A donor in a parabolic dot and a magnetic field

The confinement has ω_x = 4, ω_y = 4 and ω_z = 4, and B = 3 lies along z. In effective atomic units and without spin, H = ½(p + A)² + 8x² + 8y² + 8z² − 1/r, with A = (−1.5y, 1.5x, 0). Enclose E, the lowest level with L_z = m = −2 and even parity under z → −z, in the 3D continuum.

Bounds, including intermediate ones, are rounded outwards (lower ones down, upper ones up). Gaps and percentages come from the printed numbers.

In this sector H = H₀ − 1/r with H₀ = ½p² + 9.125ρ² + 8z² − 3, where ρ² = x² + y². Its transverse frequency is 4.272. Its spectrum in the sector starts at E₀ = 3·4.272 + 0.5·4 − 3 ≈ 11.82.

Dropping the harmonic terms leaves the Coulomb level n = 3, so E ≥ −1/18 − 3. By the diamagnetic inequality, 0.14(p + A)² − 1/r ≥ −0.5/0.28. The rest of H is at least 10.222, so E ≥ 8.436. The tangent 9.125ρ² ≥ 8.476 − 1.96875/ρ² turns |m| = 2 into 0.25 and n into 1.25, so dropping the well in z, E ≥ 5.156. Giving 0.042p² to the attraction puts its level n = 3 at −(1/18)/0.084. Then H₀ − 0.042p² starts at 14.816·√0.916 − 3 ≥ 11.180. Together, E ≥ 10.518. From above, the trial function r² e^(−λr) with nℓ = 3d has ⟨H⟩ = 0.5λ² − (1/3)λ − 3 + 125.5/λ², and λ = 4.1 gives E ≤ 11.505.

To prove E ≥ ε, show that H − ε has no negative eigenvalue. For a share t of the kinetic energy, write H − ε = [t(p² + λ²)/2 − 1/r] + W. The bracket is diagonal in the Sturmians, which are Coulomb functions with the common exponent λ and ⟨1/r⟩ = 1. Its entries are tλn − 1, with n = radial nodes + ℓ + 1, so only the first few are negative. If W ≥ 0, then W ≥ WP(PWP)⁻¹PW for any projector P (Aronszajn), and with P on a few Sturmians that leaves a finite matrix. For one function φ, with w = ⟨s, Wφ⟩ on each Sturmian s, the determinant changes sign, so that one negative eigenvalue is lifted, if ⟨φ, Wφ⟩ + Σw²/(tλn − 1) < 0. Sturmians left out of a table have w = 0.

Take t = 0.07122, λ = 4.5 and ε = 10.556. Then H₀ − 0.03561p² starts at 14.816·√0.92878 − 3 ≥ 11.278. That is at least ε + tλ²/2 = 11.2771025, so W ≥ 0. For the single Sturmian φ with nℓ = 3d,
  Wφ = [12.53853/r − 23.681 + 9.125ρ² + 8z²]φ.
The table has each operator's element between s and φ at λ = 1. By scaling, w is their sum with the weights −23.681/4.5 ≈ −5.26244, 9.125/4.5³ ≈ 0.100137 and 8/4.5³ ≈ 0.0877915, plus 12.53853 for s = φ.
s (nℓ) | overlap | ρ² | z² | w | tλn − 1 | w²/(tλn − 1)
3d | 3 | 36 | 6 | 0.88289 | −0.03853 | −20.231
4d | −√6/2 | −18√6 | −3√6 | 1.3849 | 0.28196 | 6.8022
5d | 0 | 36√21/7 | 6√21/7 | 2.7048 | 0.60245 | 12.144
5g | 0 | −30√7/7 | 30√7/7 | −0.13998 | 0.60245 | 0.032525
6d | 0 | −9√14/7 | −3√14/14 | −0.55212 | 0.92294 | 0.33029
6g | 0 | 3√70/7 | −3√70/7 | 0.044267 | 0.92294 | 0.00212
The last column and ⟨φ, Wφ⟩ = 0.88289 add up to −0.037 < 0. That lifts the bracket's only negative entry, so E ≥ 10.556.

Now P takes all Sturmians with n ≤ N. The upper bound is Rayleigh–Ritz's in the same shells, with its own λ, and both are checked in interval arithmetic.
N | functions | λ | t | lower | upper | gap/binding | seconds, given λ
3 | 1 | 4.5 | 0.07122 | 10.557 | 11.52 | 0.77 | 0.01
4 | 2 | 6 | 0.0493 | 10.558 | 10.80 | 0.19 | 0.01
5 | 4 | 5 | 0.06261 | 10.5620 | 10.646 | 0.067 | 0.01
7 | 9 | 6 | 0.04916 | 10.56235 | 10.5722 | 0.0079 | 0.02
9 | 16 | 8 | 0.03176 | 10.56229 | 10.56330 | 8.1e-4 | 0.02
12 | 30 | 8 | 0.03176 | 10.562454 | 10.5624925 | 3.1e-5 | 0.03
16 | 56 | 8 | 0.0317 | 10.56248617 | 10.56248702 | 6.8e-7 | 0.02
λ and t are only roughly tuned in each row, so a row can do worse than an earlier bound. With E₀ ≈ 11.816005618, the binding energy obeys 1.25351859 ≤ E₀ − E ≤ 1.25351945, and relative gaps use its lower end. The earlier lower bounds fall short of the best upper one by 1090% (free atom), 170% (diamagnetic inequality), 431% (tangent), 3.5% (shared kinetic energy) and 0.52% (one-function projection).

Keeping only the lowest angular momenta, at N = 12 and the same λ, with t searched afresh:
max ℓ | its weight in ψ at N = 16 (uncertified) | lower | upper
2 | 0.99959 | 10.56211 | 10.5659
4 | 4.0e-4 | 10.562449 | 10.5624953
6 | 1.6e-7 | 10.562454 | 10.5624925
8 | 6.3e-11 | 10.562454 | 10.5624925

The best Ritz function's moments (uncertified), with the first trial's in brackets, are ⟨1/r⟩ ≈ 1.27 (1.37), ⟨ρ²⟩ ≈ 0.673 (0.714) and ⟨z²⟩ ≈ 0.119 (0.119).

Varying B:
B | E₀ | binding at least | at most
1.05 | 13.05 | 1.2236 | 1.2237
2.1 | 12.31 | 1.2364 | 1.2366
3 | 11.82 | 1.2535 | 1.2536
4.2 | 11.35 | 1.2833 | 1.2834

The sector's lowest level of H + gρ² is concave in g, and its slope is the mean ⟨ρ²⟩. So the chords between lower bounds at ±g and E ≤ 10.56248702 enclose that mean.
g | lower at g | lower at −g | mean ≥ | ≤
3 | 12.44294972 | 8.34806744 | 0.62 | 0.74
0.3 | 10.76290053 | 10.35884373 | 0.668 | 0.679
0.03 | 10.58267028 | 10.54226976 | 0.6727 | 0.6740
The magnetic moment is −dE/dB = 1 − 0.75⟨ρ²⟩, so it lies between 0.49450 and 0.49548.